Delsarte–Yudin bounds for 20 particles on the sphere S³ with the attractive–repulsive power law r³ − 5r

N = 20 classical particles lie on the unit sphere in ℝ⁴, and r is the chord between two. The energy E sums r³ − 5r over all 190 pairs, and E₀ is its minimum. Particles may coincide.

Bounds are rounded outwards (lower ones down, upper ones up). Gaps and the slack on the trial come from the printed bounds.

Write r³ − 5r as f(t), with t = x·y = 1 − r²/2. The zonal polynomials of S³ are P₁ = t, P₂ = (4t² − 1)/3, P₃ = 2t³ − t, P₄ = (16t⁴ − 12t² + 1)/5, P₅ = (16t⁵ − 16t³ + 3t)/3, … By the addition theorem, each structure factor S_k = 1 + (1/10) Σ_pairs P_k(t) is a sum of squares. For h = Σ c_k P_k,
E = 200 c₀ − 10 h(1) + Σ_pairs (f − h) + 10 Σ_(k≥1) c_k S_k,
so E₀ ≥ 200 c₀ − 10 h(1) if h ≤ f and c₁, c₂, … ≥ 0. Numerically f = −3.69 − 0.259 P₁ + 1.82 P₂ + 0.586 P₃ + 0.319 P₄ + 0.205 P₅ + 0.145 P₆ + … The negative P₁ term rules out h = f.

Linear programs find h, and interval arithmetic proves h ≤ f. The dual optimum (uncertified) gives a particle w partners at each contact point t, and its first negative S_k shows the least degree worth trying next.
degree | t (w) with w ≥ 0.01 | f(t) | lower bound | next S_k ≤ −0.002 (k ≤ 20) | seconds
1 | 0.167 (19) | −4.303 | −817.7 | S₂ = −4.6 | 0.01
2 | 0.459 (19) | −4.075 | −774.4 | S₃ = −4.0 | 0.03
3 | −0.073 (8.5), 0.613 (10.5) | −4.181, −3.718 | −745.72 | S₄ = −0.050 | 0.03
4 | −0.067 (8.5), 0.615 (10.5) | −4.187, −3.712 | −745.72 | S₅ = −1.2 | 0.04
5 | 0.082 (11), 0.7 (8) | −4.287, −3.408 | −744.14 | S₆ = −1.4 | 0.04
7 | −0.11 (5.7), 0.305 (6.8), 0.712 (6.5) | −4.142, −4.256, −3.358 | −743.62 | S₁₃ = −0.54 | 0.04
13 | −0.133 (5), 0.228 (5.5), 0.437 (2.3), 0.714 (6.3) | −4.116, −4.294, −4.111, −3.349 | −743.59 | – | 0.05

The best of 300 descents has, numerically, 3 kinds of site (12 + 4 + 4), with t from −0.552 to 0.745. Its S_k start 5.4, 0.12, 0.23, 0.031, 0.17, 0.43. Its verified energy gives −743.59 ≤ E₀ ≤ −736.99. Random positions average −700.40, so the correlation energy (the amount that the upper bound saves) is 36.59. Relative to the correlation energy, the gap is 221% at degree 1, 102% at 2, 24% at 3, 24% at 4, 20% at 5, 18% at 7 and 18% at 13.

A short certificate is exactly
h = −3.792 + 1.36 P₂ + 0.86 P₃ + 0.17 P₅,
with h ≤ f proved on 14 subintervals. It has h(1) = −1.402 against f(1) = 0, so E₀ ≥ −744.38. Its slack on the trial is 7.39. From unrounded values, the S_k supply 52.6% of that, including S₂ (22.1%), S₃ (26.5%) and S₅ (4.0%). The table shares out the rest, assigning the trial's pairs to the nearest local minimum of f − h.
t | P₂, P₃, P₅ | f | h | pairs | share of slack
0.076 | −0.326, −0.075, 0.074 | −4.285 | −4.287 | 114 | 44.8%
0.701 | 0.322, −0.012, −0.233 | −3.404 | −3.404 | 76 | 2.6%

The same h gives E₀ ≥ −1.896N² + 0.701N for every N.
N | lower | upper
18 | −601.69 | −595.55
19 | −671.14 | −664.40
20 | −744.38 | −736.99
21 | −821.42 | −813.23
22 | −902.25 | −893.28